Raising a lower bound with T1 and T2 operators, a few at a time: 5 electrons in 4 orbitals of CCl at 2.70 Å

CCl, with its nuclei 2.70 Å apart along z. We keep 5 electrons in 4 localized ROHF/cc-pVDZ orbitals of the doublet, and freeze the other 18. Filled in the mean field: 1 = σ(C–Cl), 2 = s(C). Half filled: 3 = p(C). Empty: 4 = σ*(C–Cl).

Let a_p and b_p remove an up and a down electron from orbital p, and E_pq = a_p†a_q + b_p†b_q. Then H = Σ h_pq E_pq + ½ Σ (pq|rs) (E_pq E_rs − δ_qr E_ps) is defined by these rounded integrals, with h_pq = h_qp and (pq|rs) = (qp|rs) = (rs|pq). Any others are set to zero. That can drop small repulsion integrals, apart from their mean field, which we add to h. With that and the rounding, this H is only a model of the active space. Energies are in millihartree.
h11 = −1708, h22 = −2515, h33 = −2190, h44 = −1976, h12 = −83, h14 = −335, h24 = −56
(11|11) = 427, (11|22) = 294, (11|33) = 292, (11|44) = 361, (22|22) = 599, (22|33) = 586, (22|44) = 488, (33|33) = 623, (33|44) = 473, (44|44) = 476
(12|12) = 26, (13|13) = 7, (14|14) = 124, (23|23) = 121, (24|24) = 88, (34|34) = 25
(11|12) = 20, (11|14) = −56, (11|24) = 38, (22|12) = −6, (22|14) = 151, (22|24) = −17, (33|12) = 4, (33|14) = 142, (33|24) = 5, (44|12) = 12, (44|14) = 84, (44|24) = 21
(12|14) = 3, (12|24) = 47, (13|23) = 4, (13|34) = 13, (14|24) = −4, (23|34) = 9

E₀ is the lowest energy of this finite-basis H for 5 electrons with total spin 1/2. ⟨H⟩ is linear in the moments γ_pq = ⟨E_pq⟩ and Γ(pq|rs) = ⟨E_pq E_rs⟩ − δ_qr γ_ps, the spin-free one- and two-electron reduced density matrices (RDMs). As H is real, we can take the state to be real, with γ_pq = γ_qp and Γ(pq|rs) = Γ(rs|pq) = Γ(qp|sr). Minimizing ⟨H⟩ over all values of the moments that meet a chosen set of necessary conditions is a semidefinite program, and gives a lower bound (the variational 2-RDM method, or bootstrap).

Our operators are the excitations E_pq, the triplet excitations M_pq = √6 b_p†a_q, the singlet pairs S_pq = b_q a_p + b_p a_q, the triplet pairs T_pq = √6 a_q a_p, the hole pairs S† and T†, and c_p = √2 a_p and c†. The square roots only clear fractions. Averaging a state over all directions of its spin leaves γ and Γ unchanged, so we always do so, for trial states too. Then γ and Γ determine the averages of our operators' products, through ⟨a_p†a_q⟩ = γ_pq/2, ⟨a_p†b_r†b_s a_q⟩ = [2Γ(pq|rs) + Γ(ps|rq)]/6 and ⟨a_p†a_r†a_s a_q⟩ = [Γ(pq|rs) − Γ(ps|rq)]/6, and the same with a and b exchanged.

The N-representability conditions that we impose are:
- Sum rules, two for the number of electrons and one for the total spin: Σ γ_pp = 5, Σ_r Γ(pq|rr) = 4γ_pq and Σ Γ(pq|qp) = −4.
- The square O†O has ⟨O†O⟩ ≥ 0 for every real combination O of the operators in a chosen basis, so that their moment matrix ⟨A†B⟩ is positive semidefinite. It has a block for each type of operator, and the constant 1 counts as type E. Complete blocks give the P (S, T), Q (S†, T†) and G (E, M) conditions.

For a cubic operator O, the three-body terms cancel in the anticommutator {O†, O} = O†O + OO†, which we take as its square. So ⟨{O†, O}⟩ ≥ 0 is one more condition on the same moments (Erdahl). Cubic operators in the basis get blocks of their own, with entries ⟨{A†, B}⟩. The blocks Ec and Ma hold the products E_pq c_r (spin 1/2) and M_pq a_r (spin 3/2), and if complete they give the T2 condition. Sc and Ta hold S_pq c_r (spin 1/2) and T_pq a_r (spin 3/2), and give T1. Not all are independent, as S_pq c_r + S_qr c_p + S_rp c_q = 0. As in the T2′ condition, block Ec can also take linear operators L′ and L″, through ⟨(O + L′)†(O + L′) + (O + L″)(O + L″)†⟩ ≥ 0.

This H is small enough to diagonalize, so we do that first. To make a trial state, we take the main kets of the exact lowest state, and optimize and round their amplitudes. This trial state, which we don't normalize, gives an upper bound. In its kets, pq creates the singlet pair a_p†b_q† + a_q†b_p†, pp creates a_p†b_p†, and a lone p creates a_p†.
ψ = 500|11 22 3⟩ − 148|22 44 3⟩ − 79|13 22 4⟩ − 38|11 44 3⟩ − 26|12 44 3⟩ + 22|14 22 3⟩ − 5|23 44 1⟩
Its energy is U ≈ −6905.089, and its correlation energy, counted from its first ket, is 47. The orbitals hold 1.79, 1.99, 1.00 and 0.23 electrons, each rounded separately. By the gap we mean U minus the lower bound, and by a gain or loss a rise or fall of the lower bound. We also use E₀ to judge our progress and decide when to stop.

We start with every linear and quadratic operator in the basis. The bound is then −6907.710.

At each step we look for single operators or small groups that would rule out the current minimizer, and shortlist them, mainly by cheap estimates that use ψ. We try each candidate by solving again, and keep the one that raises the bound most per operator. Those that we show or work through are picked afterwards: the winner, and a sample that favours large gains and violations. Choices are made before rounding, and ties or very near ties are broken arbitrarily. Gains, losses and computed bounds follow from the rounded gaps, so a very small gain or loss shows as zero. Moments, matrix entries, weights and other diagnostics are each rounded from unrounded values, so they can disagree in the last digits, or show as zero when small. Numbers are computed in floating point unless they are called proved. Proved bounds are rounded outwards, and the windows between them come from the printed numbers, as do percentages. By the minimizer we mean the optimal moments, taken near their analytic centre if they aren't unique.

The dual solution is a certificate: it writes ⟨H⟩ as the bound plus nonnegative terms, such as weighted squares. A term's slack is its value in ψ, so the slacks add up to the gap and show where the bound, or ψ, falls short. In a tight certificate, an operator's square can therefore have a large weight only if the operator nearly annihilates ψ. A certificate's split into squares isn't unique, so squares that we quote in different places can come from different splits. In tables, O combines the new operators, and perhaps some already in the basis, so that its square has a negative average at the minimizer.

Step 1. The gap is 2.621. We try 22 candidates, and show 9.
Slack in each block or other part of the certificate, leaving out any that rounds to zero: E 0.11, M 1.23, S 0.75, S† 0.52, T† 0.01.
Terms with most slack, taking at most one from each block: the square of M14 − 0.44 M21 − 0.32 M41 + 0.28 M22 + … with weight 39 has 1.0; the square of S34 + 0.26 S13 − 0.03 S23 with weight 12 has 0.7.
add | O | ⟨{O†, O}⟩ | in ψ | gain
E31c1, E34c1, E34c4 | E34c1 + 0.1 E31c1 − 0.1 E34c4 | −0.087 | 0.014 | 0.678
E34c1 | E34c1 | −0.042 | 0.036 | 0.123
E34c1, E34c4 | E34c1 − 0.2 E34c4 | −0.079 | 0.023 | 0.587
M21a2 | M21a2 | −0.0049 | 0.00051 | 0.097
S11c3, S13c4, S34c1 | S34c1 − 0.3 S13c4 − 0.2 S11c3 | −0.10 | 0.057 | 0.611
S11c3, S34c1 | S34c1 − 0.1 S11c3 | −0.078 | 0.023 | 0.557
S13c4, S14c3 | S14c3 + 0.7 S13c4 | −0.046 | 0.010 | 0.352
S14c3, S34c1 | S34c1 − 0.4 S14c3 | −0.092 | 0.021 | 0.352
S34c1 | S34c1 | −0.041 | 0.036 | 0.113
We keep E34c1 and E34c4.

Step 2. The gap is 2.034. We try 25 candidates, and show 9.
(a) The minimizer has Γ(13|34) = −0.40 (−0.34 in ψ; coefficient 26 in ⟨H⟩, counting every term with this moment). For A = E31c4, B = E31c1 and C = E34c4,
⟨{A†, A}⟩ = 2γ33 + Γ(11|44) + 2Γ(13|31) − Γ(33|44) = 0.234
⟨{A†, B}⟩ = Γ(11|14) − Γ(13|34) − Γ(14|33) = 0.47, ⟨{B†, B}⟩ = γ33 + Γ(11|11) − Γ(11|33) = 0.94
⟨{A†, C}⟩ = Γ(13|34) + Γ(14|44) = −0.46, ⟨{B†, C}⟩ = Γ(14|14) = −0.52, ⟨{C†, C}⟩ = γ33 − Γ(33|44) + Γ(44|44) = 0.94
So O = A − 0.3B + 0.3C has ⟨{O†, O}⟩ = −0.061, against 0.019 in ψ.
Adding E31c1 and E31c4 gains 0.495, and separately they gain 0.091 and 0.086.
(b) The minimizer has Γ(13|34) = −0.40 (−0.34 in ψ; coefficient 26 in ⟨H⟩). For A = E31c4, B = E31c1, C = E34c4 and D = E32c4,
⟨{A†, A}⟩ = 2γ33 + Γ(11|44) + 2Γ(13|31) − Γ(33|44) = 0.234
⟨{A†, B}⟩ = Γ(11|14) − Γ(13|34) − Γ(14|33) = 0.47, ⟨{B†, B}⟩ = γ33 + Γ(11|11) − Γ(11|33) = 0.94
⟨{A†, C}⟩ = Γ(13|34) + Γ(14|44) = −0.46, ⟨{B†, C}⟩ = Γ(14|14) = −0.52, ⟨{C†, C}⟩ = γ33 − Γ(33|44) + Γ(44|44) = 0.94
⟨{A†, D}⟩ = Γ(12|44) + 2Γ(13|32) = 0.06, ⟨{B†, D}⟩ = Γ(12|14) = 0.00, ⟨{C†, D}⟩ = Γ(23|34) + Γ(24|44) = 0.02, ⟨{D†, D}⟩ = 2γ33 + Γ(22|44) + 2Γ(23|32) − Γ(33|44) = 0.22
So O = A − 0.3B + 0.3C − 0.2D has ⟨{O†, O}⟩ = −0.079, against 0.012 in ψ.
Adding E31c1, E31c4 and E32c4 gains 0.680, and separately they gain 0.091, 0.086 and 0.043.
Gains from other candidates: E31c1 → 0.091; E31c2 → 0.020; E31c4 → 0.086; E32c2 → 0.026; E34c2 → 0.077; M11a4, M12a4 and M31a3 → 0.292; S33c2 → 0.019.
We keep E31c1 and E31c4. To see why E31c4 and E31c1 go together, note that E31c4|13 22 4⟩ = −2 E31c1|11 22 3⟩ and E31c4|14 22 3⟩ = E31c1|11 22 3⟩. In ψ, |13 22 4⟩, |14 22 3⟩ and |11 22 3⟩ have amplitudes −79, 22 and 500, so they cancel in E31c4 − 0.36 E31c1. Its square averages to 0.072 in ψ, against 0.24 for E31c4 alone. The new certificate has E31c1 in the square of E34c1 − 0.48 E31c4 − 0.25 E34c4 + 0.24 E31c1, with weight 11, and its cross terms with E31c1 supply 7.5 of the coefficient 26 of Γ(13|34) in ⟨H⟩.

Step 3. The gap is 1.539. We try 22 candidates, and show 9.
Slack by part: E 0.08, M 0.46, S 0.05, S† 0.64, T† 0.01, Ec 0.30.
Terms with most slack: the square of S23† + 0.09 S13† + 0.03 S34† with weight 117 has 0.52; the square of M14 + 0.83 M24 − 0.82 M21 + 0.75 M22 + … with weight 21 has 0.40.
(a) The minimizer has Γ(13|34) = −0.362 (−0.338 in ψ; coefficient 26 in ⟨H⟩) and Γ(33|44) = 0.237 (0.226 in ψ). For A = E31c4, B = E31c1, C = E32c4 and D = E34c4,
⟨{A†, A}⟩ = 2γ33 + Γ(11|44) + 2Γ(13|31) − Γ(33|44) = 0.2623
⟨{A†, B}⟩ = Γ(11|14) − Γ(13|34) − Γ(14|33) = 0.4277, ⟨{B†, B}⟩ = γ33 + Γ(11|11) − Γ(11|33) = 0.950
⟨{A†, C}⟩ = Γ(12|44) + 2Γ(13|32) = 0.0606, ⟨{B†, C}⟩ = Γ(12|14) = 0.003, ⟨{C†, C}⟩ = 2γ33 + Γ(22|44) + 2Γ(23|32) − Γ(33|44) = 0.202
⟨{A†, D}⟩ = Γ(13|34) + Γ(14|44) = −0.4228, ⟨{B†, D}⟩ = Γ(14|14) = −0.510, ⟨{C†, D}⟩ = Γ(23|34) + Γ(24|44) = 0.011, ⟨{D†, D}⟩ = γ33 − Γ(33|44) + Γ(44|44) = 0.929
So O = A − 0.3B − 0.3C + 0.3D has ⟨{O†, O}⟩ = −0.0067, against 0.014 in ψ.
Adding E32c4 gains 0.185.
(b) The minimizer has Γ(11|33) = 1.776 (1.788 in ψ). For A = S33c1,
⟨{A†, A}⟩ = 8 − 4γ11 − 8γ33 + 4Γ(11|33) + 4Γ(33|33) = −0.011
So O = A has ⟨{O†, O}⟩ = −0.011, against 0 in ψ.
Adding S33c1 gains 0.058.
(c) The minimizer has Γ(13|31) = −0.797 (−0.810 in ψ; coefficient 7 in ⟨H⟩). For A = M11a3, B = M43a4 and C = M21a3,
⟨{A†, A}⟩ = 3γ11 − 3Γ(11|11) − Γ(11|33) − 2Γ(13|31) = −0.007
⟨{A†, B}⟩ = Γ(11|44) + 2Γ(14|41) = 0.049, ⟨{B†, B}⟩ = 3γ44 − Γ(33|44) − 2Γ(34|43) − 3Γ(44|44) = 0.24
⟨{A†, C}⟩ = 3γ12 − 3Γ(11|12) − 2Γ(12|33) − Γ(13|32) = 0.02, ⟨{B†, C}⟩ = Γ(12|44) + 2Γ(14|42) = 0.00, ⟨{C†, C}⟩ = 3γ22 − 2Γ(11|22) + Γ(11|33) − Γ(12|21) − Γ(13|31) − 2Γ(22|33) − Γ(23|32) = 0.25
So O = A − 0.2B − 0.1C has ⟨{O†, O}⟩ = −0.019, against 0.0068 in ψ.
Adding M11a3, M21a3 and M43a4 gains 0.168, and separately they gain 0.022, 0.000 and 0.000.
Gains from other candidates: E32c2 → 0.041; E34c2 → 0.158; E43c3 → 0.001; M11a3, M22a3 and M43a4 → 0.260; S11c2, S44c1 and S44c2 → 0.079; S33c2 → 0.056.
We keep E32c4, which takes two electrons from s(C) and σ*(C–Cl) and puts one into p(C). The new certificate has E32c4 in the square of E34c1 − 0.52 E31c4 + 0.26 E32c4 + 0.24 E31c1 + …, with weight 12, and its cross terms with E32c4 supply 1.5 of the coefficient 6 of Γ(12|14) in ⟨H⟩.

Step 4. The gap is 1.354. We try 22 candidates, and show 9.
(a) The minimizer has Γ(13|31) = −0.797 (−0.810 in ψ; coefficient 7 in ⟨H⟩) and Γ(11|11) = 1.734 (1.726 in ψ). For A = M11a3 and B = M43a4,
⟨{A†, A}⟩ = 3γ11 − 3Γ(11|11) − Γ(11|33) − 2Γ(13|31) = −0.012
⟨{A†, B}⟩ = Γ(11|44) + 2Γ(14|41) = 0.047, ⟨{B†, B}⟩ = 3γ44 − Γ(33|44) − 2Γ(34|43) − 3Γ(44|44) = 0.24
So O = A − 0.2B has ⟨{O†, O}⟩ = −0.021, against 0.0091 in ψ.
Adding M11a3 and M43a4 gains 0.236, and separately they gain 0.058 and 0.000.
(b) The minimizer has Γ(13|31) = −0.797 (−0.810 in ψ; coefficient 7 in ⟨H⟩) and Γ(11|11) = 1.734 (1.726 in ψ). For A = M11a3,
⟨{A†, A}⟩ = 3γ11 − 3Γ(11|11) − Γ(11|33) − 2Γ(13|31) = −0.012
So O = A has ⟨{O†, O}⟩ = −0.012, against 0.019 in ψ.
Adding M11a3 gains 0.058.
(c) The minimizer has Γ(11|33) = 1.779 (1.788 in ψ). For A = S33c1,
⟨{A†, A}⟩ = 8 − 4γ11 − 8γ33 + 4Γ(11|33) + 4Γ(33|33) = −0.013
So O = A has ⟨{O†, O}⟩ = −0.013, against 0 in ψ.
Adding S33c1 gains 0.085.
Gains from other candidates: E22c3 and E23c2 → 0.287; E32c2 → 0.046; M11a3, M22a3 and M43a4 → 0.333; M21a2 → 0.003; S11c2 and S44c2 → 0.012; S22c1, S44c1 and S44c2 → 0.082.
We keep E22c3 and E23c2. Note that E23c2|11 22 3⟩ = −0.5 E22c3|11 22 3⟩. So this ket of ψ is annihilated by E23c2 + 0.5 E22c3. Its square averages to 0.004 in ψ, against 2.0 for E23c2 alone. The new certificate has E22c3 in the square of E23c2 − 0.53 E34c1 + 0.5 E22c3 − 0.1 E32c4 + …, with weight 45, and its cross terms with E22c3 supply 4.8 of the coefficient 18 of Γ(23|43) in ⟨H⟩.

Step 5. The gap is 1.067. We try 25 candidates, and show 8.
Terms with most slack: the square of E23c2 − 0.53 E34c1 + 0.5 E22c3 + 0.27 E31c4 + … with weight 45 has 0.42; the square of M24 + 0.66 M14 − 0.48 M21 + 0.37 M22 + … with weight 26 has 0.19.
(a) The minimizer has Γ(22|33) = 1.968 (1.986 in ψ). For A = S33c2,
⟨{A†, A}⟩ = 8 − 4γ22 − 8γ33 + 4Γ(22|33) + 4Γ(33|33) = −0.011
So O = A has ⟨{O†, O}⟩ = −0.011, against 0 in ψ.
Adding S33c2 gains 0.069.
(b) The minimizer has Γ(13|31) = −0.800 (−0.810 in ψ; coefficient 7 in ⟨H⟩). For A = M11a3 and B = M43a4,
⟨{A†, A}⟩ = 3γ11 − 3Γ(11|11) − Γ(11|33) − 2Γ(13|31) = 0.000
⟨{A†, B}⟩ = Γ(11|44) + 2Γ(14|41) = 0.051, ⟨{B†, B}⟩ = 3γ44 − Γ(33|44) − 2Γ(34|43) − 3Γ(44|44) = 0.24
So O = A − 0.2B has ⟨{O†, O}⟩ = −0.011, against 0.0091 in ψ.
Adding M11a3 and M43a4 gains 0.097, and separately they gain 0.000 and 0.000.
(c) The minimizer has Γ(11|33) = 1.774 (1.788 in ψ). For A = S33c1,
⟨{A†, A}⟩ = 8 − 4γ11 − 8γ33 + 4Γ(11|33) + 4Γ(33|33) = −0.011
So O = A has ⟨{O†, O}⟩ = −0.011, against 0 in ψ.
Adding S33c1 gains 0.087.
Gains from other candidates: E31c2, E32c2 and E34c2 → 0.135; E32c2 → 0.039; E34c2 → 0.065; S11c2, S44c1 and S44c2 → 0.110; S22c1, S44c1 and S44c2 → 0.147.
We keep S33c1, which takes three electrons from σ(C–Cl) and p(C).

Step 6. The gap is 0.980. We try 31 candidates, and show 9.
add | O | ⟨{O†, O}⟩ | in ψ | gain
E23c1 | E23c2 + 0.5 E22c3 + 0.06 E23c1 | −0.00076 | 0.0031 | 0.028
E32c1 | E34c1 − 0.54 E31c4 − 0.25 E34c4 + 0.24 E31c1 + 0.23 E32c4 − 0.02 E32c1 | −0.00062 | 0.020 | 0.004
E32c2 | E34c1 − 0.6 E31c4 − 0.3 E34c4 + 0.24 E31c1 + 0.2 E32c4 − 0.06 E32c2 | −0.0030 | 0.020 | 0.041
E34c2 | E34c1 − 0.2 E31c4 − 0.2 E34c2 − 0.17 E34c4 + 0.15 E31c1 | −0.0033 | 0.012 | 0.068
M11a3, M22a3, M43a4 | M11a3 + 0.4 M22a3 − 0.2 M43a4 | −0.012 | 0.0024 | 0.137
S22c1, S44c1 | S33c1 + 0.7 S44c1 + 0.06 S22c1 | −0.010 | 0.0088 | 0.017
S22c1, S44c1, S44c2 | S44c1 − 0.2 S44c2 + 0.07 S22c1 | −0.011 | 0.0028 | 0.082
S33c2 | S33c2 | −0.0039 | 0 | 0.012
S44c1 | S33c1 + 0.1 S44c1 | −0.0011 | 0.00055 | 0.008
We keep E34c2, which takes two electrons from s(C) and σ*(C–Cl) and puts one into p(C).

Step 7. The gap is 0.912. We try 29 candidates, and show 6.
Gains from some candidates: E31c2 → 0.032; E32c2 → 0.037; M11a3, M22a3 and M43a4 → 0.084; S11c4 → 0.001; S22c1 and S44c1 → 0.012; S33c2 → 0.010.
A larger group can help where its members can't. So when progress is slow, we may also add many of a block's operators at once, and repeatedly drop those that the certificate needs least. Of the groups along the way that are small enough for one step (never over 14) and keep over 15% of the gain that the pruning starts with, we take the one that gains most per operator. Blocks that are hardly violated or lack fewer than four operators are left out. A dash means that the operators added gain too little to be worth pruning, or that pruning left no such group.
block | lowest eigenvalue if complete | missing operators | gain from all | group left by pruning | its gain | per operator
Ec | −0.016 | 64 | 0.904 | E12c3, E13c2, E23c1, E43c2 | 0.252 | 0.063
Ma | −0.012 | 24 | 0.325 | M11a3, M12a3, M21a3, M43a4 | 0.095 | 0.024
Sc | −0.022 | 23 | 0.212 | S11c2, S14c2, S22c1, S44c1, S44c2 | 0.106 | 0.021
We keep E12c3, E13c2, E23c1 and E43c2.

Step 8. The gap is 0.660. We try 34 candidates, and show 5.
Terms with most slack: the square of E23c2 + 0.65 E34c1 + 0.5 E22c3 − 0.39 E31c4 + … with weight 27 has 0.25; the square of M24 + 0.7 M22 − 0.61 M21 + 0.55 M14 + … with weight 25 has 0.14; the square of E24 − 0.47 E14 + 0.45 E11 − 1.22 + … with weight 75 has 0.07.
add | O | ⟨{O†, O}⟩ | in ψ | gain
M12a3, M21a3, M22a3 | M22a3 + 0.3 M12a3 + 0.3 M21a3 | −0.011 | 0.0019 | 0.069
S14c2, S22c1, S44c1 | S44c1 + 0.3 S14c2 + 0.08 S22c1 | −0.013 | 0.0039 | 0.063
S22c1, S44c1, S44c2 | S44c1 − 0.2 S44c2 + 0.07 S22c1 | −0.016 | 0.0028 | 0.135
S33c2 | S33c2 | −0.014 | 0 | 0.033
S33c4 | S33c1 + 0.3 S33c4 | −0.0075 | 0 | 0.042
We keep S22c1, S44c1 and S44c2. Note that S44c1|11 44 3⟩ = S22c1|11 22 3⟩. These kets have amplitudes −38 and 500 in ψ, so they cancel in S44c1 + 0.076 S22c1. Its square averages to 0.017 in ψ, against 0.055 for S44c1 alone. The new certificate has S22c1 in the square of S44c1 − 0.16 S44c2 + 0.11 S33c1 + 0.07 S22c1, with weight 12.

Step 9. The gap is 0.525. We try 28 candidates, and show 6.
add | O | ⟨{O†, O}⟩ | in ψ | gain
E32c2 | (no short one found with round coefficients and a sizeable violation) | – | – | 0.036
M11a3, M22a3, M43a4 | M11a3 + 0.6 M22a3 − 0.2 M43a4 | −0.0072 | 0.00067 | 0.021
M12a3, M21a3, M22a3 | M22a3 + 0.3 M12a3 + 0.3 M21a3 | −0.0058 | 0.0019 | 0.029
S11c4 | S44c1 + 0.2 S11c4 − 0.16 S44c2 + 0.07 S22c1 | −0.0031 | 0.0015 | 0.023
S12c4 | S44c1 − 0.18 S44c2 + 0.1 S12c4 + 0.07 S22c1 | −0.00056 | 0.00082 | 0.006
S33c2 | S33c2 | −0.0042 | 0 | 0.002
We keep E32c2, which takes two electrons from s(C) and puts one into p(C).

Step 10. The gap is 0.489. We try 27 candidates, and show 5.
Slack by part: E 0.034, M 0.150, S† 0.013, T† 0.002, Ec 0.271, Sc 0.019.
Terms with most slack: the square of E34c1 − 0.6 E31c4 − 0.28 E34c4 + 0.26 E23c2 + … with weight 12 has 0.19; the square of M24 + 0.55 M22 − 0.52 M21 + 0.5 M14 + … with weight 33 has 0.14.
add | O | ⟨{O†, O}⟩ | in ψ | gain
E23c4 | (no short one found with round coefficients and a sizeable violation) | – | – | 0.022
M12a3, M21a3, M22a3 | M22a3 + 0.3 M12a3 + 0.3 M21a3 | −0.0055 | 0.0019 | 0.027
S11c2 | S44c1 − 0.3 S44c2 + 0.064 S22c1 − 0.04 S11c2 | −0.000090 | 0.0016 | 0.000
S11c4 | S44c1 + 0.2 S11c4 − 0.16 S44c2 + 0.07 S22c1 | −0.0030 | 0.0015 | 0.022
S33c2 | S33c2 | −0.0035 | 0 | 0.001
We keep E23c4, which takes two electrons from p(C) and σ*(C–Cl) and puts one into s(C).

Step 11. The gap is 0.467. We try 26 candidates, and show 6.
add | O | ⟨{O†, O}⟩ | in ψ | gain
E24c3 | (no short one found with round coefficients and a sizeable violation) | – | – | 0.035
M12a3, M21a3, M22a3 | M22a3 + 0.3 M12a3 + 0.3 M21a3 | −0.0057 | 0.0019 | 0.035
S11c4 | S44c1 + 0.2 S11c4 − 0.16 S44c2 + 0.07 S22c1 | −0.0027 | 0.0015 | 0.022
S12c4 | S44c1 − 0.18 S44c2 + 0.1 S12c4 + 0.07 S22c1 | −0.00063 | 0.00082 | 0.006
S22c4 | S44c1 − 0.16 S44c2 + 0.07 S22c1 + 0.02 S22c4 | −0.00031 | 0.0014 | 0.004
S33c2 | S33c2 | −0.0013 | 0 | 0.002
We keep E24c3, which takes two electrons from p(C) and σ*(C–Cl) and puts one into s(C).

Step 12. The gap is 0.432. We try 25 candidates, and show 6.
add | O | ⟨{O†, O}⟩ | in ψ | gain
E31c2 | (no short one found with round coefficients and a sizeable violation) | – | – | 0.024
M12a3, M21a3, M22a3 | M22a3 + 0.3 M12a3 + 0.3 M21a3 | −0.0049 | 0.0019 | 0.031
S11c4 | S44c1 + 0.2 S11c4 − 0.16 S44c2 + 0.07 S22c1 | −0.0022 | 0.0015 | 0.019
S12c4 | S44c1 − 0.2 S44c2 + 0.12 S12c4 + 0.07 S22c1 | −0.00069 | 0.0010 | 0.008
S22c4 | S44c1 − 0.16 S44c2 + 0.07 S22c1 + 0.02 S22c4 | −0.00036 | 0.0014 | 0.005
S33c2 | S33c2 + 0.7 S33c1 | −0.0041 | 0 | 0.003
We keep E31c2, which takes two electrons from σ(C–Cl) and s(C) and puts one into p(C).

Step 13. The gap is 0.408. We try 27 candidates, and show 6.
add | O | ⟨{O†, O}⟩ | in ψ | gain
M12a3, M21a3, M22a3 | M22a3 + 0.3 M12a3 + 0.3 M21a3 | −0.0046 | 0.0019 | 0.024
S11c4 | S44c1 + 0.2 S11c4 − 0.15 S44c2 + 0.07 S22c1 | −0.0026 | 0.0015 | 0.020
S12c4 | S44c1 − 0.18 S44c2 + 0.1 S12c4 + 0.07 S22c1 | −0.00074 | 0.00082 | 0.007
S22c4 | S44c1 − 0.16 S44c2 + 0.07 S22c1 + 0.02 S22c4 | −0.00034 | 0.0014 | 0.004
S24c1 | S44c1 − 0.13 S44c2 − 0.1 S24c1 + 0.07 S22c1 | −0.00061 | 0.00091 | 0.004
S33c2 | S33c2 | −0.0042 | 0 | 0.003
We keep S11c4, which takes three electrons from σ(C–Cl) and σ*(C–Cl).

Step 14. The gap is 0.388. We try 32 candidates, and show 7.
Gains from some candidates: E11c3, E13c1, E13c4, E14c3 and E43c1 → 0.044; E32c1 → 0.007; M11a3, M22a3 and M43a4 → 0.009; S12c4 → 0.002; S14c2 → 0.001; S22c4 → 0.001; S33c2 and S33c4 → 0.002.
We again try pruning whole blocks.
block | lowest eigenvalue if complete | missing operators | gain from all | group left by pruning | its gain | per operator
Ec | −0.0090 | 56 | 0.380 | – | – | –
Ma | −0.0040 | 24 | 0.093 | M11a3, M12a3, M13a4, M21a3, M22a3, M23a4, M41a3, M42a3, M43a4 | 0.083 | 0.0092
Sc | −0.0078 | 19 | 0.049 | S11c2, S11c3, S13c4, S14c2, S22c3, S24c3, S34c1, S34c2, S44c3 | 0.023 | 0.0026
We keep M11a3, M12a3, M13a4, M21a3, M22a3, M23a4, M41a3, M42a3 and M43a4.

Steps 15 to 18, showing only what we keep:
step | gap | add | O | ⟨{O†, O}⟩ | in ψ | gain
15 | 0.305 | E21c3 | (no short one found with round coefficients and a sizeable violation) | – | – | 0.032
16 | 0.273 | S11c2, S14c2 | S44c2 − 0.9 S14c2 + 0.4 S11c2 + 0.3 S33c1 + 0.05 S22c1 | −0.0034 | 0.0032 | 0.033
17 | 0.240 | E11c3, E13c1, E13c4, E14c3, E43c1 | E13c1 + 0.5 E11c3 + 0.21 E43c1 + 0.2 E13c4 + 0.2 E14c3 − 0.1 E23c1 | −0.0038 | 0.010 | 0.083
18 | 0.157 | E41c3, E43c4, E44c3 | E43c4 + 0.5 E44c3 + 0.1 E41c3 − 0.07 E14c3 + 0.04 E13c4 | −0.0045 | 0.0037 | 0.089

With 41 operators added, the bound is −6905.157 and the gap is 0.068. We stop here, because little is left to gain in this way.

Gains from completing one block: Ec → 0.060; Ma → 0.001; Sc → 0.014; Ta → 0.000.
Completing every cubic block would leave a gap of 0.008.

To see which of the first 17 choices still matter, we take each out of the final basis in turn:
operators | gain when added | loss if removed now
E34c1, E34c4 | 0.587 | 0.000
E31c1, E31c4 | 0.495 | 0.000
E32c4 | 0.185 | 0.000
E22c3, E23c2 | 0.287 | 0.579
S33c1 | 0.087 | 0.020
E34c2 | 0.068 | 0.000
E12c3, E13c2, E23c1, E43c2 | 0.252 | 0.248
S22c1, S44c1, S44c2 | 0.135 | 0.157
E32c2 | 0.036 | 0.000
E23c4 | 0.022 | 0.094
E24c3 | 0.035 | 0.079
E31c2 | 0.024 | 0.000
S11c4 | 0.020 | 0.025
M11a3, M12a3, M13a4, M21a3, M22a3, M23a4, M41a3, M42a3, M43a4 | 0.083 | 0.088
E21c3 | 0.032 | 0.049
S11c2, S14c2 | 0.033 | 0.018
E11c3, E13c1, E13c4, E14c3, E43c1 | 0.083 | 0.172

Call an orbital full if it holds over 1.5 electrons in ψ, empty if under 0.5, and otherwise half-full. This is what the bound loses when a whole class of operators is taken out of the basis, leaving aside the constant and any linear operators:
block | takes electrons from | puts them into | operators | loss
Ec | full, half-full | full | 8 | 0.746
Ec | empty, half-full | full | 4 | 0.264
Ec | full, full | half-full | 3 | 0.000
Ec | empty, full | half-full | 4 | 0.000
Ec | empty, empty | half-full | 1 | 0.000
Ec | full, half-full | empty | 3 | 0.268
Ec | empty, half-full | empty | 2 | 0.089
Ma | full, half-full | full | 4 | 0.088
Ma | empty, half-full | full | 2 | 0.009
Ma | full, half-full | empty | 2 | 0.010
Ma | empty, half-full | empty | 1 | 0.000
Sc | full, full, full | – | 2 | 0.155
Sc | empty, full, full | – | 2 | 0.052
Sc | full, half-full, half-full | – | 1 | 0.020
Sc | empty, empty, full | – | 2 | 0.157

The sum-of-squares certificate for the conditions that we chose, rounded to rational numbers and verified in exact arithmetic, proves E₀ ≥ −6905.157. These are some of its main squares:
weight | operator | slack
121 | S11† − 0.67 S14† + 0.21 S44† + … | 0.0002
95 | E23c2 + 0.5 E22c3 + 0.22 E13c2 + 0.22 E23c1 + … | 0.010
35 | M22a3 + 0.35 M11a3 + 0.18 M12a3 + 0.18 M21a3 + … | 0.004
15 | S44c1 + 0.2 S44c2 + 0.19 S11c4 + 0.1 S11c2 + … | 0.022
14 | E43c4 − 0.89 E13c1 + 0.5 E44c3 − 0.45 E11c3 + … | 0.004
11 | S14c2 − 0.6 S44c2 − 0.3 S11c2 + 0.25 S11c4 + … | 0.007
Note that S14c2|13 22 4⟩ = −0.5 S11c2|11 22 3⟩ and S14c2|14 22 3⟩ = S11c2|11 22 3⟩. In ψ, |13 22 4⟩, |14 22 3⟩ and |11 22 3⟩ have amplitudes −79, 22 and 500, so they cancel in S14c2 − 0.12 S11c2. Its square averages to 0.0040 in ψ, against 0.11 for S14c2 alone.

With the trial state, we have proved −6905.157 ≤ E₀ ≤ −6905.088, a window of 0.069, or 0.15% of ψ's correlation energy. Our earlier diagonalization gave E₀ ≈ −6905.097, so the lower bound is off by 0.060 and the upper by 0.009.